Lower bounds from spin-reflection positivity for an acyclic C₁₁H₁₃ radical in the Hubbard model

The molecule is C₁₁H₁₃, with the SMILES [CH2]C(C(=C)C=C)=C(C=C)C=C. Its 11 carbons, numbered in that order, have one π orbital each, and the 10 bonds are 1–2–3–4, 5–6, 7–8–9, 10–11, 2–7, 3–5 and 7–10. The Hamiltonian is H = −t Σ hᵢⱼ + U Σ nᵢ↑nᵢ↓, where hᵢⱼ = Σσ (c†ᵢσ cⱼσ + h.c.) hops along a bond. Here t = 1 and U = 1.5, so energies are in units of t.

E(M) is the lowest energy of this finite lattice model with 11 π electrons and Sᶻ = M, that is, with total spin at least M. We certify these energies and the spin gap.

Bounds are rounded outwards (lower ones down, upper ones up), unless marked ≈. Differences and percentages come from the printed numbers, and errors marked < are rounded up.

Atoms 1, 3, 6, 7, 9 and 11 form one sublattice, against five in the other, and we start from half the difference, M = 1/2. Exchange particles and holes for the down spins, with a sign on one sublattice. A state becomes a 462×462 matrix W, indexed by the occupations a of six up electrons and b of six down holes. H acts as L(W) = TW + WT + D∘W, where T is the spinless hopping, ∘ multiplies entries, and D(a, b) = 9 − 1.5a·b. The cross term is minus a Gram matrix.

Replacing a Hermitian W by |W| can't raise that term and changes no other, so some lowest state has W₀ ⪰ 0 (Lieb). If W ≻ 0 and L(W) ⪰ eW, then E(1/2) tr(W₀W) = tr(W₀L(W)) ≥ e tr(W₀W). This matrix form of Barta's bound needs only 462×462 factorizations for 213,444 amplitudes. The Hückel levels are ±2.214, ±1.675, ±1 (twice), ±0.539 and 0. W = 1 has L(W) = 2T, so the lowest six give e ≈ 2×(−6.428) = −12.856. The best determinant found gives −8.88211 and a converged Lanczos vector −9.38375. Errors below are measured from the latter, as shares of the correlation energy between the two, 0.50164.

The matrix exp(−βT) is a projected spin-density-wave state, and multiplying its entries by exp(−gD), a Gutzwiller factor, keeps it positive. With tr W² = 1 and δ = 10⁻⁷ added to the diagonal, the largest e and the Rayleigh quotient bracket E(1/2) (a dash is below −100):

β | g = 0 | g = 0.05 | g = 0.1 | g = 0.2 | g = 0.3
0.3 | [−10.9, −5.2] | [−11.0, −5.0] | [−11.1, −4.7] | [−11.3, −4.2] | [−11.5, −3.7]
0.5 | [−10.21, −7.1] | [−10.32, −6.9] | [−10.5, −6.6] | [−10.7, −6.1] | [−10.9, −5.5]
0.7 | [−12.0, −8.0] | [−9.92, −7.9] | [−10.02, −7.8] | [−10.24, −7.3] | [−10.5, −6.8]
1.5 | [–, −8.92] | [−37, −9.04] | [−17.1, −9.10] | [−9.61, −9.06] | [−9.83, −8.82]
3 | [–, −8.88] | [−58, −9.07] | [−30, −9.21] | [−16.3, −9.317] | [−14.4, −9.21]
10 | [–, −8.82] | [–, −9.02] | [−100, −9.17] | [−78, −9.307] | [−87, −9.22]

The best lower bound here, at β = 1.5 and g = 0.2, errs by 45%, and the best upper bound, at β = 3 and g = 0.2, by 13%. The latter state's own lower bound is worse than that of W = 1. Lanczos vectors grown from W = 1 needn't be positive, so δ is tuned for their lower bounds.

steps | least eigenvalue of W | δ | E(1/2) ≥ | error | E(1/2) ≤ | error
4 | −0.04 | 0.1 | −10.82 | 286% | −7.402 | 395%
8 | −0.02 | 0.1 | −9.84 | 91% | −9.140 | 49%
12 | −0.02 | 0.1 | −10.60 | 242% | −9.353 | 6.1%
16 | −0.001 | 0.01 | −10.37 | 197% | −9.3820 | 0.35%
24 | −8×10⁻⁵ | 0.001 | −9.89 | 101% | −9.38374 | 0.0020%
32 | −9×10⁻⁷ | 3×10⁻⁵ | −9.404 | 4.0% | −9.38375 | <0.002%

After 81 Lanczos steps, W's eigenvalues begin 0.930, 0.195, 0.151, 0.145 and 0.134, and 10 of the 462 are below 10⁻⁷. With δ = 10⁻⁹ it proves −9.38376 ≤ E(1/2) ≤ −9.38375, in 2.1 s. Other sectors go the same way.

M | size of W | free electrons | E(M) ≥ | E(M) ≤ | E(M) − E(M − 1)
1/2 | 462 | −12.856 | −9.3838 | −9.3837 | –
3/2 | 330 | −11.778 | −8.6274 | −8.6273 | [0.7563, 0.7565]
5/2 | 165 | −9.778 | −7.2115 | −7.2114 | [1.4158, 1.4160]
7/2 | 55 | −7.778 | −5.7778 | −5.7777 | [1.4336, 1.4338]
9/2 | 11 | −4.428 | −3.2945 | −3.2944 | [2.4832, 2.4834]
11/2 | 1 | 0.000 | 0.0000 | 0.0000 | [3.2944, 3.2945]

So the ground state is a doublet, and the lowest state of higher spin is 0.7563 to 0.7565 above it, against 1.078 for free electrons.